Closed-walk bounds for the Γ-matrix Kitaev model on a five-coordinated tetragonal net, K = (1, 1, 1)

Spins 3/2, each with five anticommuting Hermitian matrices Γ that square to 1, sit on an infinite five-coordinated tetragonal net. Its 3D cell has eight sites (A1 to A8), and A8(−1,1,1) is A8 shifted by (−1,1,1) cells. Each cell's 20 bonds form three symmetry classes:
class 1, K₁ = 1: A1–A7, A1–A8(−1,1,1), A2–A3, A2–A4, A3–A6, A4–A6(0,0,1), A5–A7(1,−1,0), A5–A8 (making chains)
class 2, K₂ = 1: A1–A4, A1–A4(−1,0,0), A2–A7, A2–A7(0,−1,0), A3–A5, A3–A5(−1,0,0), A6–A8, A6–A8(0,1,0) (making chains)
class 3, K₃ = 1: A1–A2, A3–A7(0,−1,0), A4–A8(0,1,1), A5–A6 (making dimers)
A site uses a different Γ for each of its bonds in H = Σ K ΓᵢΓⱼ. Bound the ground-state energy per site, e, without assuming a flux sector.

Bounds are rounded outwards (lower ones down, upper ones up). Gaps come from the printed bounds.

Kitaev's mapping turns H into free Majorana fermions with conserved bond signs uᵢⱼ = −uⱼᵢ = ±1. For the best signs, e = −⟨|ε|⟩/2, averaged over the eigenvalues ε of Mᵢⱼ = iKuᵢⱼ. Row sums show |ε| ≤ 5. The moments μₙ = ⟨εⁿ⟩ count closed walks, and odd loops cancel against their reverses. Let w₁ be the mean product of iu around these loops, from −1 (π flux) to 1:
w₁: A1–A4–A2–A7, four squares a cell
With ΣK² = 5 at A1,
  μ₂ = 5
  μ₄ = 45 + 4w₁
  μ₆ = 479 + 90w₁
  μ₈ = 5537 + 1600w₁ + 264v
where −1 ≤ v ≤ 1 averages the 124 further loops a cell that 8 steps can trace.

Cauchy–Schwarz gives e ≥ −√μ₂/2 ≥ −1.1181. An even polynomial that touches t = |ε| from above at 3/2 and 3 uses more:
  8019 + 6075t² − 432t⁴ + 16t⁶ − 13122t = (2t − 3)²(t − 3)²(99 + 36t + 4t²) ≥ 0.
Averaging gives 13122⟨|ε|⟩ ≤ 26618 − 288w₁, which is at most 26906, at w₁ = −1. So e ≥ −13453/13122 > −1.0253.

For a trial sector, take u = 1 along each bond as listed, but −1 on A1–A7, A5–A7(1,−1,0), A3–A5(−1,0,0), A6–A8 and A4–A8(0,1,1), repeated in every cell. Then w₁ = −1, and this sector has μ₄ = 41 and μ₆ = 389. Hölder's inequality gives e ≤ −√(μ₂³/μ₄)/2 ≤ −0.8730, and polynomials under |ε| of degree 8 and 32 give −0.9547 and −0.9985. An uncertified band sum is −1.0004.

Any even polynomial above |ε| on [0, 5] bounds e from below once every loop is given its worst flux. A linear program picks one of each degree, and Sturm's theorem checks it. The last two columns describe the uncertified optimum, and like the gap they use the loop relations.
degree | loop types | e ≥ | with loop relations | relative gap to −0.9985 | touches at t | w₁
2 | 0 | −1.1181 | −1.1181 | 12% | 2.2 | –
4 | 1 | −1.0815 | −1.0815 | 8.3% | 2.0, 5.0 | −1
6 | 1 | −1.0229 | −1.0229 | 2.4% | 1.3, 3.1 | −1
8 | 17 | −1.0229 | −1.0193 | 2.1% | 1.2, 3.1, 5.0 | −1
10 | 158 | −1.0229 | −1.0118 | 1.3% | 1.1, 2.6, 3.4 | −1
The 1532 loop relations at degree 10 are among the linear inequalities that follow when two loops' signs fix that of a third.

The best lower bound is the table's entry for degree 10 with loop relations, from a separate polynomial that isn't printed. So −1.0118 ≤ e ≤ −0.9985. At degree 10 with the loop relations, w₁ ≥ 0.04 would force e ≥ −0.9982, so over 48% of those squares have π flux. The 0.0133 between the bounds is too wide for this energy argument to fix the sign of w₁.